A lower bound from overlapping impurity models for a 12-site piece of the triangular lattice in the attractive Hubbard model

The sites, with one orbital each, lie on a triangular grid:

     1   2   3
   4   5   6   7   8
 9  10          11
      12

The 19 nearest-neighbour bonds are 1–2–3, 4–5–6–7–8, 9–10, 1–4, 1–5, 2–5, 2–6, 3–6, 3–7, 4–9, 4–10, 5–10, 7–11, 8–11 and 10–12. The Hamiltonian is H = −Σ tᵢⱼhᵢⱼ + U Σ nᵢ↑nᵢ↓, where hᵢⱼ = Σσ (c†ᵢσ cⱼσ + h.c.) hops along a bond. The hopping tᵢⱼ is 1.5 on 2–5, and 1 on the other bonds, with U = −2.

We bound E₀, the lowest energy of this finite lattice model with 13 electrons, by writing H as small impurity models plus free electrons.

Bounds are rounded outwards (lower ones down, upper ones up, after a tiny safety margin that can shift even round values). Gaps and their percentages come from the printed numbers.

The one-electron levels are −3.868, −2.596, −1.765, −0.796, −0.258, 0.469, 0.748, 1, 1.180, 1.588, 1.985 and 2.314, so 13 free electrons leave an open shell, with one in the orbital at 0.748. The best determinant found gives −24.279 and a Lanczos vector of spin 1/2 over 731,808 determinants gives E₀ ≤ −24.851. The difference, 0.572, serves as the correlation energy.

Let P be the spin-summed density matrix of free electrons at a temperature τ. For τ = 1, the best of seven tried for single sites, the chemical potential is 0.47 and the occupations, each rounded from its full value, are 1.97, 1.91, 1.81, 1.56, 1.35, 1.00, 0.86, 0.74, 0.66, 0.49, 0.36 and 0.27. In P, site i is tied to just one other orbital, its bath fᵢ ∝ Σ Pᵢⱼcⱼ over j ≠ i. Since −2n↑n↓ = −(n − 1)² − (n − 1), we take from H, for each site, the two-orbital piece −(nᵢ − 1)² − vΣσ(c†ᵢσfᵢσ + h.c.) + a(nᵢ − 1) + b(Σσ f†ᵢσfᵢσ − 1), with fᵢ normalized. What remains has no interaction, and the lowest energies of all the parts add up to a lower bound, although the fᵢ overlap. A piece's lowest energy is taken over all electron numbers. Below, fᵢ is row i of 100P, rounded and without its smallest entries, for the first of the equivalent sites; v, a and b are tuned; and the slack is the piece's mean in the symmetry-averaged trial state less its bound.

sites | fᵢ ∝ | v | a | b | energy ≥ | slack
1 | 32c₄ + 30c₂ + 28c₅ − 9c₆ − 9c₁₀ − 6c₉ − 5c₃ − 3c₇ − 3c₁₂ | 0.57 | −0.41 | −0.33 | −1.7509 | 0.078
2 | 43c₅ + 30c₁ + 29c₃ + 27c₆ − 9c₄ − 7c₇ − 6c₁₀ − 5c₉ − 2c₈ − 2c₁₁ | 0.46 | −0.23 | −0.29 | −1.5520 | 0.218
3 | 33c₇ + 31c₆ + 29c₂ − 9c₅ − 5c₁ − 5c₈ − 5c₁₁ − 3c₄ + 2c₉ − 2c₁₀ | 0.55 | −0.37 | −0.34 | −1.7101 | 0.105
4 | 34c₉ + 32c₁ + 30c₁₀ + 26c₅ − 9c₂ − 6c₆ − 6c₁₂ − 3c₃ | 0.5 | −0.27 | −0.36 | −1.6301 | 0.139
5 | 43c₂ + 28c₁ + 28c₆ + 28c₁₀ + 26c₄ − 9c₃ − 7c₉ − 6c₇ − 2c₁₂ | 0.69 | −0.43 | −0.55 | −1.9801 | 0.103
6 | 32c₇ + 31c₃ + 28c₅ + 27c₂ − 9c₁ − 6c₄ − 5c₈ − 5c₁₁ − 2c₁₀ | 0.54 | −0.31 | −0.4 | −1.7101 | 0.148
7 | 34c₈ + 34c₁₁ + 33c₃ + 32c₆ − 7c₂ − 6c₅ − 3c₁ | 0.61 | −0.34 | −0.49 | −1.8371 | 0.140
8, 11 | 38c₁₁ + 34c₇ − 5c₃ − 5c₆ − 2c₂ | 0.54 | −0.33 | −0.37 | −1.7001 | 0.082
9 | 34c₄ + 33c₁₀ − 7c₅ − 6c₁ − 5c₂ − 5c₁₂ + 2c₃ | 0.54 | −0.39 | −0.31 | −1.7001 | 0.136
10 | 39c₁₂ + 33c₉ + 30c₄ + 28c₅ − 9c₁ − 6c₂ − 2c₃ − 2c₆ | 0.62 | −0.36 | −0.47 | −1.8469 | 0.080
12 | 39c₁₀ − 6c₄ − 5c₉ − 3c₁ − 2c₅ | 0.45 | −0.48 | −0.17 | −1.6501 | 0.033

The 12 pieces add up to at least −20.7677. H's one-body matrix less theirs has eigenvalues e = −1.007, 0.109, 0.527, 0.595, 0.715, 0.727, 0.731, 0.735, 0.910, 1.221, 1.559 and 1.878, and the remainder is Σ e(n − 1) over those orbitals, plus (U/2)(13 − 12) = −1. With 13 electrons Σ e(n − 1) is at least −4.637, so E₀ ≥ −1 − 4.637 − 20.7677 = −26.4047. The 12 pieces' slacks add up to 1.344, which is 87% of the 1.5537 between this and the upper bound.

With P unrounded, τ sets how far the baths reach. A piece can also be a bond with its baths (orthogonalized to it and each other), any one-body terms and tuned shares of U. Each bound is found and verified in about 0.2 s for sites and 2.0 s for bonds, and gaps are shares of the correlation energy.

τ | neighbours' share of Σ Pᵢⱼ², i ≠ j | E₀ ≥ from 12 sites | gap | E₀ ≥ from 19 bonds | gap
0.1 | 78% | −26.845 | 349% | −25.804 | 167%
0.2 | 82% | −26.595 | 305% | −25.810 | 168%
0.3 | 85% | −26.470 | 283% | −25.821 | 170%
0.5 | 89% | −26.399 | 271% | −25.813 | 168%
0.7 | 93% | −26.347 | 262% | −25.805 | 167%
1 | 96% | −26.342 | 261% | −25.815 | 169%
2 | 99% | −26.418 | 274% | −25.889 | 181%

Without baths, the bounds and gaps are −29.881 (879%) for sites, −28.696 (672%) for bonds and −27.411 (448%) for triples. At best, −25.804 ≤ E₀ ≤ −24.851. At other U, the best of those temperatures give:

U | best determinant | E₀ ≤ | τ | E₀ ≥ from sites | gap | τ | E₀ ≥ from bonds | gap
−0.5 | −18.6918 | −18.7326 | 0.1 | −19.0892 | 874% | 0.1 | −18.9116 | 439%
−1 | −20.522 | −20.680 | 0.2 | −21.430 | 475% | 0.1 | −21.085 | 256%
−4 | −32.790 | −34.176 | 2 | −36.810 | 190% | 2 | −35.937 | 127%
−8 | −53.643 | −55.398 | 2 | −59.696 | 245% | 2 | −58.434 | 173%